# Onsager's bound, improved by the squares of the random-phase approximation: 6 electrons in 6 orbitals of [1.1.1]propellane with its C5–H10 and C5–H11 bonds stretched to 2.35 Å

[1.1.1]propellane (C₅H₆, SMILES C1C23CC12C3, with its heavy atoms numbered from the left), with its C5–H10 and C5–H11 bonds stretched from 1.08 to 2.35 Å. Bond lengths in Å: C4–C5 1.51. We keep 6 electrons in 6 delocalized RHF/6-31G* orbitals, named by their main parts, and freeze the other 30. Filled in the mean field: 1 = sp(C5) + σ(C4–C5), 2 = sp(C5) − σ(C4–C5), 3 = σ(H10–C5–H11). Empty: 4 = σ*(H10–C5–H11), 5 = p(C5), 6 = σ*(C4–C5). The exchange integrals (pq|pq) listed below are rounded up, to keep the repulsion positive.

H = Σ h_pq E_pq + ½ Σ (pq|rs) (E_pq E_rs − δ_qr E_ps), where E_pq = a†_p↑ a_q↑ + a†_p↓ a_q↓. It is defined by these rounded integrals, in millihartree, with h_pq = h_qp and (pq|rs) = (qp|rs) = (rs|pq). Any others are zero.
h11 = −2653, h22 = −2190, h33 = −1675, h44 = −1673, h55 = −2022, h66 = −1724, h12 = 8, h14 = 136, h16 = 199, h24 = 330, h26 = −63, h35 = −331, h46 = −2
(11|11) = 621, (11|22) = 404, (11|33) = 260, (11|44) = 284, (11|55) = 437, (11|66) = 580, (22|22) = 427, (22|33) = 297, (22|44) = 331, (22|55) = 413, (22|66) = 405, (33|33) = 321, (33|44) = 332, (33|55) = 315, (33|66) = 247, (44|44) = 366, (44|55) = 337, (44|66) = 274, (55|55) = 489, (55|66) = 426, (66|66) = 606
(12|12) = 64, (13|13) = 17, (14|14) = 25, (15|15) = 44, (16|16) = 111, (23|23) = 62, (24|24) = 89, (25|25) = 38, (26|26) = 59, (34|34) = 127, (35|35) = 84, (36|36) = 5, (45|45) = 72, (46|46) = 17, (56|56) = 23
(11|12) = −66, (11|14) = −25, (11|16) = −40, (11|24) = −109, (11|26) = −30, (11|35) = 112, (11|46) = 32, (22|12) = 26, (22|14) = −41, (22|16) = −34, (22|24) = −98, (22|26) = 45, (22|35) = 74, (22|46) = −17, (33|12) = 27, (33|14) = −10, (33|16) = −28, (33|24) = 15, (33|26) = 19, (33|35) = −14, (33|46) = −11, (44|12) = 35, (44|14) = −19, (44|16) = −31, (44|24) = −2, (44|26) = 26, (44|35) = −16, (44|46) = −15, (55|12) = 24, (55|14) = −44, (55|16) = −83, (55|24) = −86, (55|26) = 39, (55|35) = 100, (55|46) = −10, (66|12) = −73, (66|14) = −14, (66|16) = −8, (66|24) = −112, (66|26) = −29, (66|35) = 109, (66|46) = 25
(12|14) = −28, (12|16) = −36, (12|24) = −9, (12|26) = 39, (12|46) = −18, (13|15) = 23, (13|23) = 23, (13|25) = 9, (13|34) = 18, (13|36) = −6, (13|45) = −24, (13|56) = −12, (14|16) = 33, (14|24) = 30, (14|26) = −20, (14|35) = −24, (14|46) = 4, (15|23) = 17, (15|25) = 24, (15|34) = −4, (15|36) = −10, (15|45) = −20, (15|56) = −26, (16|24) = 17, (16|26) = −48, (16|35) = −30, (16|46) = 10, (23|25) = 3, (23|34) = 72, (23|36) = −5, (23|45) = −62, (23|56) = −3, (24|26) = −22, (24|35) = −73, (24|46) = 4, (25|34) = −35, (25|56) = −6, (26|35) = 14, (26|46) = −27, (34|36) = −6, (34|45) = −79, (34|56) = 3, (35|46) = 2, (36|45) = 7, (36|56) = 9, (45|56) = 5

Proved bounds are rounded outwards, the gaps between them come from the printed numbers, and a number after “at most” is rounded up. Means, estimates and other approximate numbers below are rounded one at a time, so a list of them can miss its exact total in the last digit, and one that shows as zero may just be small. The bounds and gains that are used to compare choices come from unrounded coefficients, so a proof with rounded ones can differ from them. Choices that are combined are tuned again together, so their gains do not simply add.

The aim is to bound the lowest energy E of 6 electrons from below, by writing H as nonnegative operators plus a one-electron operator. Write E12 for E_pq with p = 1 and q = 2, n1 = E11, T12 = E12 + E21 and |A|² = A†A.

## The repulsion as a sum of squares

Measure the densities from their mean-field values: δn1 = n1 − 2, δn2 = n2 − 2, δn3 = n3 − 2, δn4 = n4, δn5 = n5 and δn6 = n6. Let X_pq be δn_p for p = q and T_pq for p < q, and W = ½ Σ (pq|rs) X_pq X_rs, summed over p ≤ q and r ≤ s. Then H − W = Σ h_pq E_pq + J − S. Here J is the mean field's Hartree potential less its Hartree energy, and S = ½ Σ (pr|rq) E_pq is the self-interaction:
J = −6582 + 2570 n1 + 2256 n2 + 1756 n3 + 1894 n4 + 2330 n5 + 2464 n6 − 26 T12 − 152 T14 − 204 T16 − 384 T24 + 68 T26 + 344 T35 + 8 T46
S = 441 n1 + 369.5 n2 + 308 n3 + 348 n4 + 375 n5 + 410.5 n6 − 5.5 T12 − 22.5 T14 − 18.5 T16 − 41.5 T24 − 13.5 T26 + 21 T35 + 10 T46

Completing the square in each X in turn (a Cholesky factorization) writes W as a sum of squares of Hermitian operators, whose weights are all positive: δn1 311, δn2 82, δn3 56, δn4 9.2, δn5 35, δn6 28, T12 7.1, T13 8.5, T14 0.93, T15 6.4, T16 20, T23 7.7, T24 0.94, T25 11, T26 0.88, T34 2.0, T35 0.44, T36 0.76, T45 2.5, T46 0.40, T56 0.74. Dropping W, as Onsager did, leaves
H ≥ −6582 − 524 n1 − 303.5 n2 − 227 n3 − 127 n4 − 67 n5 + 329.5 n6 − 12.5 T12 + 6.5 T14 + 13.5 T16 − 12.5 T24 + 18.5 T26 − 8 T35 − 4 T46
A one-electron operator is least when the lowest eigenvectors of its matrix are filled with two electrons each. Its eigenvalues, rounded down, are −525.1, −304.3, −227.4, −126.1, −66.7 and 330.2, so E ≥ −6582 − 2·525.1 − 2·304.3 − 2·227.4 = −8695.6. Here and below, weights and slacks are shown rounded, but the weights' signs and the bounds on the eigenvalues were checked in exact arithmetic.

## A trial state

H is small enough to diagonalize numerically, so we use the ground state and its energy to choose a short trial state, allowing up to seven configurations and 26 determinants in all. For an upper bound, mix these configurations, where |2↑↓↑↓0⟩ means a†_1↑ a†_1↓ a†_2↑ a†_3↓ a†_4↑ a†_5↓ acting on the vacuum, and so on:
φ1 = |222000⟩
φ2 = |220200⟩
φ3 = |2↑↑↓↓0⟩ + |2↑↓↑↓0⟩ − 2|2↑↓↓↑0⟩ − 2|2↓↑↑↓0⟩ + |2↓↑↓↑0⟩ + |2↓↓↑↑0⟩
φ4 = |202020⟩
φ5 = |022002⟩
φ6 = |200220⟩
φ7 = |↑2↑↓↓0⟩ + |↑2↓↑↓0⟩ − 2|↑2↓↓↑0⟩ − 2|↓2↑↑↓0⟩ + |↓2↑↓↑0⟩ + |↓2↓↑↑0⟩
The determinant |222000⟩ has the energy −2·2653 − 2·2190 − 2·1675 + 621 + 427 + 321 + 4·404 + 4·260 + 4·297 − 2·64 − 2·17 − 2·62 = −8109. By the Slater–Condon rules, the lower triangle of ⟨φi|H + 8109|φj⟩ is
φ1: 0
φ2: 127, 211
φ3: 438, −372, 5970
φ4: 38, 0, −372, 598
φ5: 111, 0, 0, 0, 1829
φ6: 0, 38, 438, 127, 0, 839
φ7: 144, −144, 306, 0, 0, 0, 7956
Take ψ = 100 φ1 − 51 φ2 − 9 φ3 − 12 φ4 − 6 φ5 + 8 φ6 − 2 φ7. Then ⟨ψ|H + 8109|ψ⟩ = −1654615 and ⟨ψ|ψ⟩ = 13865, so E ≤ −8109 − 1654615/13865 ≤ −8228.3.

## Where the slack is

Dropping W treats every X as if it could stay at zero. But in |222000⟩ a transition density T_ia, from an orbital i to an emptier orbital a, has ⟨T_ia²⟩ = n_i − n_a, so the loss should be near ½ Σ (n_i − n_a)(ia|ia) = 25 + 44 + 111 + 89 + 38 + 59 + 127 + 84 + 5 = 582. The bounds are in fact about 467.3 apart, of which ⟨W⟩ in ψ is 386.8, and 80.5 is the one-electron operator's mean in ψ above its minimum.

## Squares that nearly vanish on the ground state

The de-excitation E_ia gives zero on the mean-field state, so a square built around it wastes little. With a little T_ia added, w E_ia + c T_ia = (w + c) E_ia + c E_ai has the form of an annihilation operator of the random-phase approximation. For any C = Σ c_pq X_pq and w > 0,
|w E_ia + C|²/w = w E_ai E_ia + ½ (T_ia C + C T_ia) + C²/w + ½ [E_ai − E_ia, C].
The two middle terms come out of W. The commutator is a one-electron operator, by [E_pq, E_rs] = δ_qr E_ps − δ_ps E_rq. The first term has to be paid for by the gap between the two orbitals' levels, which are the coefficients of n_i and n_a in the bound on H above. The operator E_ai E_ia is at most 2, and vanishes if a is empty or i is full, so for any split w = u + v with u, v ≥ 0,
2u (2 − n_i) + 2v n_a − w E_ai E_ia ≥ 0.
Subtracting this from H raises level i by 2u and lowers level a by 2v. For an estimate take C = c T_ia alone. It uses up the term ½ K T_ia² of W, where K = (ia|ia), when c + c²/w = K/2, and its commutator c (n_a − n_i) then gains c for each electron that i has more than a. The levels meet when 2w + 2c reaches their gap Δ, which gives c = KΔ/(2K + 2Δ).

| excitation i → a | K | Δ | c | w | estimated gain |
| --- | --- | --- | --- | --- | --- |
| 1 → 4 | 25 | 397 | 12 | 187 | 24 |
| 1 → 5 | 44 | 457 | 20.1 | 208 | 40 |
| 1 → 6 | 111 | 853.5 | 49 | 378 | 98 |
| 2 → 4 | 89 | 176.5 | 29.6 | 59 | 59 |
| 2 → 5 | 38 | 236.5 | 16.4 | 102 | 33 |
| 2 → 6 | 59 | 633 | 27 | 290 | 54 |
| 3 → 4 | 127 | 100 | 28 | 22 | 56 |
| 3 → 5 | 84 | 160 | 27.54 | 52 | 55 |
| 3 → 6 | 5 | 556.5 | 2.5 | 276 | 5 |

Excitations that share an orbital have to share its distance from the Fermi level, so begin with the best set that share none, leaving out any that gains under a tenth as much as the largest. That is 1 → 6, 2 → 4 and 3 → 5, for an estimated gain of 212. Once T_ia² is used up, W can stay positive only if its other terms with T_ia go too. So each further X_pq enters C with about (ia|pq)/(1 + 2c/w), less whatever any other squares already take of that coupling. Since all the levels have to fit around one Fermi level, we take w and its split into u and v from a numerical optimization of every coefficient, and then tune them to suit this rule for C.

For 1 → 6 take u = 110 and v = 92:
440 − 220 n1 + 184 n6 − 202 E61E16 ≥ 0
|202 E16 + C16|²/202 ≥ 0, with C16 = 45 T16 − 22 δn1 − 20 δn2 − 20 δn3 − 22 δn4 − 53 δn5 − 25 T12 + 22 T14 + 7.6 T24 − 33 T26 − 15.7 T35 + 7 T46
½ [E61 − E16, C16] = −45 n1 + 45 n6 + 16.5 T12 − 3.5 T14 − 11 T16 − 12.5 T26 + 11 T46

For 2 → 4 take u = 45 and v = 7:
180 − 90 n2 + 14 n4 − 52 E42E24 ≥ 0
|52 E24 + C24|²/52 ≥ 0, with C24 = 25.7 T24 − 40 δn1 − 41 δn2 + 6 δn3 − 4 δn4 − 28 δn5 − 42 δn6 − 5 T12 + 12 T14 + 2 T16 − 10 T26 − 21 T35 + 3 T46
½ [E42 − E24, C24] = −25.7 n2 + 25.7 n4 − 6 T12 − 2.5 T14 − 18.5 T24 − 1.5 T26 − 5 T46

For 3 → 5 take u = 10 and v = 24:
40 − 20 n3 + 48 n5 − 34 E53E35 ≥ 0
|34 E35 + C35|²/34 ≥ 0, with C35 = 20 T35 + 35 δn1 + 17 δn2 − 6 δn3 − 10 δn4 + 31 δn5 + 34 δn6 − 4 T12 − 5 T14 − 2.6 T16 − 13.7 T24 + T26 + 2 T46
½ [E53 − E35, C35] = −20 n3 + 20 n5 − 18.5 T35

Subtract all these nonnegative operators from H. An exact Cholesky factorization confirms that what remains of W is still a sum of squares. Its terms in the T_ia² are roughly
6.6 T14² + 22 T15² + 0.20 T16² + 0.29 T24² + 19 T25² + 22 T26² + 64 T34² + 0.53 T35² + 2.5 T36²
Dropping it leaves
H ≥ −7242 − 259 n1 − 187.8 n2 − 187 n3 − 166.7 n4 − 135 n5 + 100.5 n6 − 23 T12 + 12.5 T14 + 24.5 T16 + 6 T24 + 32.5 T26 + 10.5 T35 − 10 T46
Its eigenvalues, rounded down, are −270.8, −189.1, −183.4, −164.6, −133 and 105.6, so E ≥ −7242 − 2·270.8 − 2·189.1 − 2·183.4 = −8528.6.

The lower bound is at most 300.3 below the upper bound. Evaluating each nonnegative part in ψ shows where that slack lies.

| part | slack |
| --- | --- |
| the bound on E61E16 | 1.8 |
| the square for 1 → 6 | 28.1 |
| the bound on E42E24 | 9.5 |
| the square for 2 → 4 | 21.2 |
| the bound on E53E35 | 10.1 |
| the square for 3 → 5 | 13.5 |
| what remains of W | 179.5 |
| the one-electron part | 36.6 |

## What to add next

- A square for another excitation takes its exchange integral out of W, but competes for the same gaps.
- The bound on E_ai E_ia is loose when both electrons have moved from i to a. Squares of pair operators can put that slack to use. A plain square leaves a loss of K − 2c = K²/(K + Δ), which is roughly twice the pair's true correlation energy, so they should win back about half of that.
- Any sum q of the δn is an integer, so q(q + 1) ≥ 0 and q(q − 1) ≥ 0. Subtracting a multiple of the first spends some of W to lower those orbitals' levels, and of the second to raise them, which can leave more room for u and v.
- A leftover term in T_ia lets the one-electron part mix i and a without paying any repulsion. Centring the squares on another density adds that density's potential, which can cancel the term.

With every coefficient optimized numerically, the inequalities used so far would give about −8524.2. The table has a selection of candidates. Of the other excitations, we try only the five with the largest estimated gains. The last column is how much each candidate would add to that, optimized in the same way (computed, not proved).

| candidate | evidence | gain |
| --- | --- | --- |
| a square for 1 → 4 | what remains of W's T14² term is 10 in ψ, and level 4 is now 92 above level 1 | 7.4 |
| a square for 1 → 5 | what remains of W's T15² term is 42 in ψ, and level 5 is now 124 above level 1 | 40.5 |
| a square for 2 → 5 | what remains of W's T25² term is 26 in ψ, and level 5 is now 53 above level 2 | 24.4 |
| a square for 2 → 6 | what remains of W's T26² term is 42 in ψ, and level 6 is now 288 above level 2 | 48.6 |
| a square for 3 → 4 | what remains of W's T34² term is 22 in ψ, and level 4 is now 20 above level 3 | 42.9 |
| pair squares for 1 → 6 | ½ K²/(K + Δ) ≈ 6.4 | 6.8 |
| pair squares for 2 → 4 | ½ K²/(K + Δ) ≈ 14.9 | 4.0 |
| pair squares for 3 → 5 | ½ K²/(K + Δ) ≈ 14.5 | 2.9 |
| a downward shift of level 3 | now at −187 | 0.1 |
| an upward shift of level 4 | now at −167 | 0.2 |
| new centres | T26 has the coefficient 33, and level 6 is now 288 above level 2 | 15.0 |

Go through the best candidates in order of gain, keeping each that still adds enough to those already kept, up to three now and two more in a second and last round. What counts as enough is set afresh in each round, from its best gain and the distance to the upper bound. Take a square for 2 → 6, a square for 3 → 4 and a square for 1 → 5, for a bound of about −8413.0.

After that the others would add: a square for 1 → 4, 15.9; a square for 2 → 5, 7.4; pair squares for 1 → 6, 6.3; pair squares for 2 → 4, 11.6; pair squares for 3 → 5, 6.7; a downward shift of level 3, 0.8; an upward shift of level 4, 1.0; new centres, 12.9. None of these is much more than a tenth of the distance to the upper bound, so stop there.

## The improved proof

Start again from Onsager's form of H, with new weights and with operators D in place of the C. The weights are found as before, and the D follow the same rule as the C. With that rule and the rounding, the proof can fall short of the optimized bound.

For 1 → 6 take u = 53 and v = 140:
212 − 106 n1 + 280 n6 − 193 E61E16 ≥ 0
|193 E16 + D16|²/193 ≥ 0, with D16 = 43.9 T16 − 27 δn1 − 16 δn2 − 18 δn3 − 20 δn4 − 50 δn5 − 4 δn6 − 21 T12 + 20 T14 + 6.8 T24 − 22.8 T26 − 15.3 T35 + 4 T46
½ [E61 − E16, D16] = −43.9 n1 + 43.9 n6 + 11.4 T12 − 2 T14 − 11.5 T16 − 10.5 T26 + 10 T46

For 2 → 4 take u = 34 and v = 0:
136 − 68 n2 − 34 E42E24 ≥ 0
|34 E24 + D24|²/34 ≥ 0, with D24 = 21.9 T24 − 35 δn1 − 33 δn2 + 6 δn3 − 3 δn4 − 22 δn5 − 37 δn6 − 3 T12 + 10 T14 + 1.2 T16 − 3.3 T26 − 15.8 T35 + T46
½ [E42 − E24, D24] = −21.9 n2 + 21.9 n4 − 5 T12 − 1.5 T14 − 15 T24 − 0.5 T26 − 1.65 T46

For 3 → 5 take u = 0 and v = 34:
68 n5 − 34 E53E35 ≥ 0
|34 E35 + D35|²/34 ≥ 0, with D35 = 20.4 T35 + 35 δn1 + 17 δn2 − 6 δn3 − 11 δn4 + 32 δn5 + 34 δn6 − 3 T12 − 5 T14 − 2.7 T16 − 15.8 T24 + 1.3 T26 + 2 T46
½ [E53 − E35, D35] = −20.4 n3 + 20.4 n5 − 19 T35

For 2 → 6 take u = 0 and v = 79:
158 n6 − 79 E62E26 ≥ 0
|79 E26 + D26|²/79 ≥ 0, with D26 = 20.7 T26 − 30 δn1 + 22 δn2 + 11 δn3 + 14 δn4 + 13 δn5 − 26 δn6 + 22 T12 − 8 T14 − 9.3 T16 − 7.6 T24 + 3 T35 − 17 T46
½ [E62 − E26, D26] = −20.7 n2 + 20.7 n6 + 4.65 T12 + 11 T16 + 8.5 T24 + 24 T26 − 3.8 T46

For 3 → 4 take u = 6 and v = 0:
24 − 12 n3 − 6 E43E34 ≥ 0
|6 E34 + D34|²/6 ≥ 0, with D34 = 16.6 T34 + 3 T13 − 0.2 T15 + 11 T23 − 5 T25 − T36 − 12 T45
½ [E43 − E34, D34] = −16.6 n3 + 16.6 n4 + 1.5 T14 + 5.5 T24 + 6 T35 − 0.5 T46

For 1 → 5 take u = 57 and v = 0:
228 − 114 n1 − 57 E51E15 ≥ 0
|57 E15 + D15|²/57 ≥ 0, with D15 = 16.7 T15 + 15 T13 + 11 T23 + 15 T25 − 1.7 T34 − 6 T36 − 13 T45 − 16 T56
½ [E51 − E15, D15] = −16.7 n1 + 16.7 n5 − 7.5 T12 + 6.5 T14 + 8 T16 + 7.5 T35

Subtract all these nonnegative operators from H. An exact Cholesky factorization confirms that what remains of W is still a sum of squares. Its terms in the T_ia² are roughly
5.9 T14² + 0.40 T15² + 0.26 T16² + 0.18 T24² + 11 T25² + 0.31 T26² + 0.92 T34² + 0.69 T35² + 1.7 T36²
Dropping it leaves
H ≥ −7182 − 243.4 n1 − 192.9 n2 − 178 n3 − 165.5 n4 − 172.1 n5 − 173.1 n6 − 16.05 T12 + 2 T14 + 6 T16 − 11.5 T24 + 5.5 T26 − 2.5 T35 − 8.05 T46
Its eigenvalues, rounded down, are −248.8, −193.2, −179, −177.2, −171.2 and −155.9, so E ≥ −7182 − 2·248.8 − 2·193.2 − 2·179 = −8424.

The lower bound is at most 195.7 below the upper bound. Evaluating each nonnegative part in ψ shows where that slack lies.

| part | slack |
| --- | --- |
| the bound on E61E16 | 1.4 |
| the square for 1 → 6 | 22.5 |
| the bound on E42E24 | 2.9 |
| the square for 2 → 4 | 20.9 |
| the bound on E53E35 | 3.0 |
| the square for 3 → 5 | 13.6 |
| the bound on E62E26 | 0.8 |
| the square for 2 → 6 | 16.7 |
| the bound on E43E34 | 3.2 |
| the square for 3 → 4 | 18.0 |
| the bound on E51E15 | 1.0 |
| the square for 1 → 5 | 18.2 |
| what remains of W | 51.2 |
| the one-electron part | 22.3 |

## Result

So −8424.0 ≤ E ≤ −8228.3 is proved for this Hamiltonian. The window is 195.7 millihartree wide, against the 119.3 by which the upper bound lies below the mean-field determinant. Diagonalizing in floating point gives E ≈ −8252.8, which isn't part of the proof.